Temple's bound for H₆⁵⁺ as a piece of the triangular lattice

Nuclei 1–6, each of charge 1, are fixed in the xy plane at (0,0), (1,1), (2,2), (3,1), (4,0) and (5,1), with x in units of 2 and y in units of 2√3. An electron in ℝ³, at distances r₁, …, r₆ from them, has H = −½Δ − 1/r₁ − … − 1/r₆ in atomic units. We enclose its ground energy E from a trial function's mean ⟨H⟩ and variance σ².

Bounds are rounded outwards (lower ones down, upper ones up), and gaps come from the printed numbers. Each basis's ⟨H⟩ and Eckart's numerator are rounded up, and ρ and Eckart's denominator down.

The point group is Cs, and no two sites are equivalent. The distances, which the sums use unrounded, are
site | to 1 | to 2 | to 3 | to 4 | to 5 | to 6 | others' charge/distance, summed | ⟨H⟩ in its 1s orbital
1 | 0 | 4 | 8 | 6.93 | 8 | 10.6 | 0.739 | −1.24
2 | 4 | 0 | 4 | 4 | 6.93 | 8 | 1.02 | −1.52
3 | 8 | 4 | 0 | 4 | 8 | 6.93 | 0.894 | −1.39
4 | 6.93 | 4 | 4 | 0 | 4 | 4 | 1.14 | −1.64
5 | 8 | 6.93 | 8 | 4 | 0 | 4 | 0.894 | −1.39
6 | 10.6 | 8 | 6.93 | 4 | 4 | 0 | 0.864 | −1.36

The ground state has no node, so the group leaves it unchanged, and all trial functions below are invariant too. If ρ is at most the next level of that symmetry, then ⟨(H−E)(H−ρ)⟩ ≥ 0, so E ≥ ⟨H⟩ − σ²/(ρ − ⟨H⟩) once ⟨H⟩ < ρ. Birman–Schwinger with N Sturmian shells on each of the 6 sites and a bounded tail certifies these floors under the first three such levels:
N | lowest | second | third | time
2 | −3.56 | −3.56 | −3.56 | 20 ms
4 | −2.05 | −2.03 | −2.02 | 30 ms
6 | −1.76 | −1.67 | −1.62 | 0.1 s
8 | −1.70 | −1.57 | −1.50 | 0.5 s
10 | −1.680 | −1.544 | −1.455 | 2.1 s
So take ρ = −1.55.

As a first trial function u, add up
3e^(−0.8r₂²);
e^(−0.8r₃²);
3e^(−0.1r₄²) + 10e^(−0.8r₄²);
e^(−0.8r₅²);
e^(−0.8r₆²).
With T = −½Δ and V = T − H, normalized u has ⟨T⟩ = 0.4227, ⟨V⟩ = 2.0400, ‖Tu‖² = 0.615, 2⟨Tu,Vu⟩ = 2.543 and ⟨V²⟩ = 4.876. So ⟨H⟩ is in [−1.6174, −1.6173] and σ² = ‖Hu‖² − ⟨H⟩² ≈ 0.615 − 2.543 + 4.876 − 2.616, from unrounded integrals, is at most 0.332, which gives E ≥ −1.6174 − 0.332/0.0673 ≥ −6.56.

Now give each site Gaussians with exponents 0.02×2.5ʲ, j = 0–31 for s, 1–10 for p, 1–6 for d and 2–4 for f, and keep their combinations of that symmetry; the interval integrals take 14 s. Temple uses the Ritz vector, and Lehmann's bound is Temple's maximized over the basis, which grows in j or in angular momentum, whichever gives the smaller σ². The split is the percentage of σ² within 0.12 of a site, from 0.12 to 1.2, and beyond 1.2 (uncertified).
basis | size | ⟨H⟩ | σ² ≤ | split | Temple | Lehmann | its gap/(−E)
s, j≤3 | 24 | −1.608 | 0.244 | 35/54/11 | −5.82 | −5.48 | 232%
s, j≤6 | 42 | −1.657 | 0.193 | 83/14/3 | −3.47 | −3.12 | 88%
s, j≤10 | 66 | −1.659 | 0.0444 | 85/4/11 | −2.07 | −2.04 | 23%
s, j≤15 | 96 | −1.6594 | 0.0103 | 39/12/49 | −1.754 | −1.747 | 5.3%
sp, j≤15 | 216 | −1.6642 | 0.00657 | 60/8/32 | −1.722 | −1.716 | 3.1%
sp, j≤20 | 246 | −1.6642 | 0.00326 | 19/17/64 | −1.693 | −1.686 | 1.3%
spd, j≤20 | 354 | −1.66558 | 0.000487 | 84/4/12 | −1.6698 | −1.6695 | 0.24%
spd, j≤25 | 384 | −1.665580 | 0.000127 | 40/16/44 | −1.66668 | −1.66642 | 0.050%
spdf, j≤25 | 456 | −1.665593 | 7.52×10⁻⁵ | 61/13/26 | −1.66625 | −1.66611 | 0.031%
spdf, j≤31 | 492 | −1.665593 | 3.90×10⁻⁵ | 25/24/51 | −1.66594 | −1.66579 | 0.012%
In the last row Temple's bound is 3.90×10⁻⁵/0.116 ≈ 0.00034 under ⟨H⟩, and beats the Sturmian floor −1.680.

Raising the top exponent from 4.9 to 191 divides σ² by 4.3 and lifts Temple's bound by 1.4, while the unrounded ⟨H⟩ moves by 0.002. A missing cusp costs variance in proportion to (charge × ψ)² at the site. The best ψ has |ψ| = 0.0092 at {1}, |ψ| = 0.16 at {2}, |ψ| = 0.086 at {3}, |ψ| = 0.51 at {4}, |ψ| = 0.072 at {5} and |ψ| = 0.061 at {6}, which, counting every site, predicts shares of <1%, 8%, 2%, 86%, 2% and 1%; within 0.12 of the sites, the row s, j≤10 has <1%, 7%, 2%, 88%, 2% and 1%.

Leaving out some of the 492 functions moves the two unrounded bounds as follows:
left out | ⟨H⟩ rises by | Lehmann falls by
j>10 | 7.5×10⁻⁶ | 0.29
exponents up to 0.05 | 2.4×10⁻⁶ | 4.2×10⁻⁵
p | 0.00067 | 0.010
d | 0.0011 | 0.014
f | 1.3×10⁻⁵ | 0.00031
those on {1} | 2.7×10⁻⁵ | 0.00020
those on {2} | 0.0052 | 0.0055
those on {3} | 0.0019 | 0.0066
those on {4} | 0.075 | 0.67
those on {5} | 0.0013 | 0.0045
those on {6} | 0.0010 | 0.0040

The second level's floor from N = 4, −2.03, is under E itself and can't serve as ρ. With ρ = −1.57 from N = 8, Temple's last gap would be 0.00041 in place of 0.00034. Lehmann's method with two levels under ρ = −1.46 gives E ≥ −1.66570. Its floor for the second level of this symmetry, with the second Ritz value, puts that level in [−1.52163, −1.52138], which is [0.14396, 0.14432] above E. By Eckart's inequality, at most (⟨H⟩ − E)/(ρ − E) ≤ 0.00011/0.115 ≤ 0.00096 of the last Ritz vector's squared norm lies outside the true state. Altogether −1.6657 ≤ E ≤ −1.665593.